Delsarte–Yudin and Cohn–Woo three-point bounds for 29 particles on the sphere S³ with the Coulomb repulsion 1/r

N = 29 classical particles lie on the unit sphere in ℝ⁴, and r is the chord between two. The energy E sums 1/r over all 406 pairs, and E₀ is its minimum.

Bounds are rounded outwards (lower ones down, upper ones up). The percentages that pairs and triples leave or close come from the printed bounds.

With t = x·y = 1 − r²/2, a pair has f(t) = 1/(2 − 2t)^(1/2). The zonal polynomials of S³ are P₁ = t, P₂ = (4t² − 1)/3, P₃ = 2t³ − t, P₄ = (16t⁴ − 12t² + 1)/5, P₅ = (16t⁵ − 16t³ + 3t)/3, P₆ = (64t⁶ − 80t⁴ + 24t² − 1)/7, … By the addition theorem, each structure factor S_k = 1 + (2/29) Σ_pairs P_k(t) is a sum of squares. For h = Σ c_k P_k,
E = 420.5 c₀ − 14.5 h(1) + Σ_pairs (f − h) + 14.5 Σ_(k≥1) c_k S_k,
so E₀ ≥ 420.5 c₀ − 14.5 h(1) if h ≤ f and c₁, c₂, … ≥ 0.

Where should h touch f? The uniform moments are ⟨t^j⟩ = 0, 1/4, 0, 1/8, 0, 5/64, … If S₁ to S_m vanished, a particle's 28 partners would have Σ t^j = 29⟨t^j⟩ − 1 = −1, 25/4, −1, 21/8, −1, 81/64, … up to j = m. Rule m, the Gauss or Radau quadrature for these sums, puts w partners at each root t of a polynomial. As f's derivatives are nonnegative, its Hermite interpolant there is an h ≤ f. Each has c_k ≥ 0, and proves E₀ ≥ 14.5 Σ w f. The last column is the rule's own 1 + Σ w P_(m+1)(t), which no real configuration can make negative. All entries are calculated from the unrounded t and w.
m | polynomial | t (w) | f(t) | lower bound | S_(m+1)
1 | 28t + 1 | −1/28 (28) | 0.6948 | 282.0 | −8.3
2 | (t + 1)(36t − 7) | −1 (5.4), 7/36 (22.6) | 0.5000, 0.7878 | 297.3 | −8.5
3 | 32t² + 4t − 7 | −0.534 (13.21), 0.409 (14.79) | 0.5708, 0.9201 | 306.68 | −3.6
4 | (t + 1)(42t² − 6t − 7) | −1 (1.77), −0.343 (14.45), 0.486 (11.78) | 0.5000, 0.6102, 0.9862 | 309.13 | −2.8
5 | 30t³ + 12t² − 11t − 2 | −0.765 (5.37), −0.164 (12.8), 0.530 (9.84) | 0.5322, 0.6553, 1.031 | 310.079 | 0.28
At m = 6 the rule needs w = −0.41 at t = −1. Rule 5 has S₇ = 4.6, S₈ = 1.5, S₉ = −1.6, S₁₀ = 0.99, S₁₁ = 1.0. Imposing S_k ≥ 0 up to k = 20 gives 310.164.

For an explicit h of degree 5, round the nodes to −0.8, −0.8, −0.2, −0.2, 0.5, 0.5 (doubled where h is tangent). Calculated unrounded and shown to 5 decimals, f's divided differences are
order 0: 0.52705, 0.52705, 0.6455, 0.6455, 1, 1
order 1: 0.1464, 0.19742, 0.26896, 0.50643, 1
order 2: 0.08503, 0.11923, 0.33925, 0.7051
order 3: 0.05701, 0.16925, 0.52264
order 4: 0.08634, 0.27184
order 5: 0.14269
h = 0.52705 + 0.1464(t + 0.8) + 0.08503(t + 0.8)² + 0.05701(t + 0.8)²(t + 0.2) + 0.08634(t + 0.8)²(t + 0.2)² + 0.14269(t + 0.8)²(t + 0.2)²(t − 0.5)
= 0.70627 + 0.34562t + 0.25309t² + 0.27534t³ + 0.30038t⁴ + 0.14269t⁵
= 0.80709 + 0.52789 P₁ + 0.35878 P₂ + 0.20902 P₃ + 0.09387 P₄ + 0.02676 P₅.
Here f − h = (t + 0.8)²(t + 0.2)²(t − 0.5)² f⁽⁶⁾(ξ)/720 ≥ 0, h(1) = 2.0234 and E₀ ≥ 310.04.

Could real particles follow rule 5? Call its shells A, B, C. The polynomials ℓ_a = Σ ℓ_ak P_k that are 1 on shell a and 0 on the others are 0.2093 − 0.4695 P₁ + 0.9639 P₂, 0.3726 − 0.5647 P₁ − 1.7981 P₂, 0.4181 + 1.0342 P₁ + 0.8343 P₂. Sums of their products would be uniform averages, so a pair in shell c, at t, would carry 29 Σ ℓ_ak ℓ_bk P_k(t)/n_k − ℓ_a(1)δ_bc − ℓ_b(1)δ_ac triangles with the other sides a and b, where n_k = 1, 4, 9 counts harmonics. The table uses the unrounded t and ℓ, and takes each triangle on one of its sides.
ab on c | Gram determinant | count
AA on A | −1.653 | −0.02
AB on A | −0.391 | 0.282
AC on A | 0.169 | 4.105
BB on A | 0.319 | 6.919
BC on A | 0.24 | 5.595
CC on A | −0.576 | 0.138
BB on B | 0.91 | 4.529
BC on B | 0.694 | 4.364
CC on B | 0.319 | 3.127
CC on C | 0.455 | 4.695
The count is negative for AA on A. The count is positive, although a negative determinant forbids the triangle, for AB on A and CC on A.

For three distinct particles x, y, z let u = x·y, v = x·z, p = y·z − uv and q = (1 − u²)(1 − v²). The zonal polynomials of the azimuths about x become Q₀ = 1, Q₁ = p, Q₂ = (3p² − q)/2, Q₃ = (5p³ − 3pq)/2, Q₄ = (35p⁴ − 30p²q + 3q²)/8, Q₅ = (63p⁵ − 70p³q + 15pq²)/8, … Averaged over triples, M_k[i, j] = 27⟨u^i v^j Q_k⟩ + ⟨u^(i+j) (1 − u²)^k⟩ is positive semidefinite, by the same addition theorem, and the Gram determinant requires q ≥ p². A semidefinite program adds this up to total degree D, and interval arithmetic verifies its bound.
D | moments | nearest shells t (w) with w > 0.06, uncertified | lower bound | seconds
10 | 66 | −0.8 (4.2), −0.4 (4.9), −0.08 (9.4), 0.54 (9.5) | no gain | 0.7
12 | 101 | …, −0.39 (4.5), −0.22 (2.1), −0.06 (7.7), 0.53 (7.8), 0.55 (1.6) | 310.173 | 0.97
14 | 146 | …, −0.28 (6.4), −0.04 (6.3), 0.26 (0.4), 0.54 (9), 0.61 (0.3) | 310.198 | 3.1
16 | 203 | …, −0.39 (4.7), −0.14 (7.4), 0.09 (2.3), 0.36 (0.5), 0.55 (8.8) | 310.230 | 23

The best of 1000 numerical descents has, numerically, 16 kinds of site, with t from −0.88 to 0.627. Its verified energy gives 310.230 ≤ E₀ ≤ 310.377. Random positions average 344.62, so the correlation energy (the amount that the upper bound saves) is 34.24. Pairs alone leave 0.62% of the correlation energy. Triples close 0% of that at D = 10, 4.2% at D = 12, 16.0% at D = 14 and 31.0% at D = 16, leaving 0.43%.

At D = 16 the gain over pairs (uncertified) falls to 16% without M₁, 40% without M₂, 29% without M₃, 74% without M₄ and 51% without M₅. It stays above 95% without any one of q ≥ p² and M₀. These tests don't cover the other constraints. S₁ to S₉ are 0, 0, 0, 0.0055, 0.00064, 0.84, 3.7, 1.0, 0.18 in the relaxed optimum (where 0 means under 10⁻⁴) and 8.9×10⁻¹¹, 0.00019, 0.0035, 0.0017, 0.014, 1.2, 3.2, 0.85, 0.57 in the trial. On the trial, the certificate's slack comes from penalized triangles (29%), M₄ (21%), M₅ (18%), M₃ (10%), M₆ (8%), M₂ (7%) and smaller terms (7%). No pair's slack can exceed the gap, so interval bounds on it show that a ground state has every r ≥ 0.38.